An exciton in a polarizable monolayer in a magnetic field

The Rytova–Keldysh attraction with screening length r₀ = 0.5 is v = ∫₀^∞ e^(−t) dt/√(r² + 0.25t²). In excitonic units the relative motion in the continuum plane has H = −½∇² + V, with V = −v + 0.0000125r² for equal masses and zero pseudomomentum in a field B = 0.01. Enclose E, the lowest level with angular momentum m = 1.

Bounds are rounded outwards (lower ones down, upper ones up), and coefficients so as to lower each tangent and raise the parabola. Gaps and percentages come from the printed numbers.

On radial functions, with measure r dr, H = −½(d²/dr² + (1/r)d/dr) + 0.5/r² + V. Near 0, v ≈ 2 ln(0.5615/r) + 4r, and far out v ≈ 1/r − 0.25/r³. Since V ≥ −1/r, the Coulomb level with no nodes, n = 3/2, gives E ≥ −1²/(2·1.5²) = −2/9. V is convex in 1/r, so it lies above its tangent at r = 2.5, −0.0207 − 0.9166/r. Hence E ≥ −0.0207 − 0.9166²/(2·1.5²) ≥ −0.2075. V is concave in r², so it lies below the parabola −0.358 + 0.006995r² that touches at r = 4.1. Its frequency is ω = √0.01399, so E ≤ −0.358 + 2ω ≤ −0.1214.

The positive function ψ = r (r + 0.41)^(0.1763) exp(−0.64r) has
  Hψ/ψ = V − 0.2048 + 0.315/r + 0.757832/(r + 0.41) + 0.072609155/(r + 0.41)².
Interval arithmetic shows that this exceeds −0.199 everywhere, so by Barta's theorem E does too.
Some values, each from the unrounded v:
r | r·v | V | tangent | parabola | Hψ/ψ
0.1 | 0.379 | −3.79 | −9.19 | −0.358 | 0.916
0.3 | 0.637 | −2.12 | −3.08 | −0.357 | −0.0653
0.8 | 0.846 | −1.06 | −1.17 | −0.354 | −0.193
2 | 0.955 | −0.477 | −0.479 | −0.330 | −0.198
3 | 0.977 | −0.325 | −0.326 | −0.295 | −0.197
5 | 0.991 | −0.198 | −0.204 | −0.183 | −0.197
8 | 0.996 | −0.124 | −0.135 | 0.0897 | −0.198
20 | 0.999 | −0.0450 | −0.0665 | 2.44 | −0.197

Temple's E ≥ ⟨H⟩ − variance/(ρ − ⟨H⟩) needs a floor ρ under all but one level of m = 1. The tangent at r = 6.4, with n = 5/2, gives −0.0002 − 0.9897²/(2·2.5²) ≥ −0.0786. That is used as ρ. The trial φ = r (1 + 0.86r)exp(−0.86r) has Hφ = r (1.4792 − 0.318028r)exp(−0.86r) + Vφ, so ⟨H⟩ ≈ 0.1849 − 0.3799 + 0.0001 = −0.1949, the first term being kinetic, with variance 0.00204. Subtracting 0.00204/0.116 gives E ≥ −0.213.

Lehmann's and Ritz's bounds from r (1 + αr)exp(−αr), with a geometric sequence of α chosen afresh in each row. The moments (uncertified) are Ritz's, and the variance is that of the mixture with the highest Temple bound. Gaps are relative to the last ⟨v⟩.
functions | first α | ratio | ⟨r⟩ | ⟨v⟩ | variance | lower | upper | gap/⟨v⟩ | seconds, given the α
1 | 0.86 | – | 3.14 | 0.380 | 0.0020 | −0.213 | −0.194 | 0.052 | 0.008
2 | 0.75 | 2 | 3.35 | 0.368 | 2.4e-4 | −0.1989 | −0.1968 | 0.0057 | 0.008
3 | 0.75 | 2 | 3.36 | 0.367 | 3.8e-5 | −0.19713 | −0.19682 | 8.4e-4 | 0.009
5 | 0.7 | 1.5 | 3.37 | 0.367 | 8.1e-6 | −0.196909 | −0.196846 | 1.7e-4 | 0.01
8 | 0.7 | 1.5 | 3.37 | 0.367 | 7.0e-8 | −0.19684736 | −0.19684677 | 1.6e-6 | 0.02
12 | 0.7 | 1.5 | 3.37 | 0.367 | 2.1e-8 | −0.19684696 | −0.19684677 | 5.2e-7 | 0.04
17 | 0.5 | 1.3 | 3.37 | 0.367 | 6.2e-10 | −0.1968468744 | −0.1968468702 | 1.1e-8 | 0.06

So −0.1968468744 ≤ E ≤ −0.1968468702. Half of the variance comes from r < 0.55 with one function, and from r < 0.14 with 17. Relative to ⟨v⟩, the earlier lower bounds fall short of the best upper one by 6.9% (Coulomb), 2.9% (tangent) and 0.59% (Barta).

Varying B:
B | tangent | parabola | lower | upper
0.0035 | −0.2075 | −0.1216 | −0.19701 | −0.19700
0.007 | −0.2075 | −0.1215 | −0.19694 | −0.19693
0.01 | −0.2075 | −0.1214 | −0.19685 | −0.19684
0.014 | −0.2074 | −0.1212 | −0.19669 | −0.19667
0.028 | −0.2069 | −0.12 | −0.19567 | −0.19565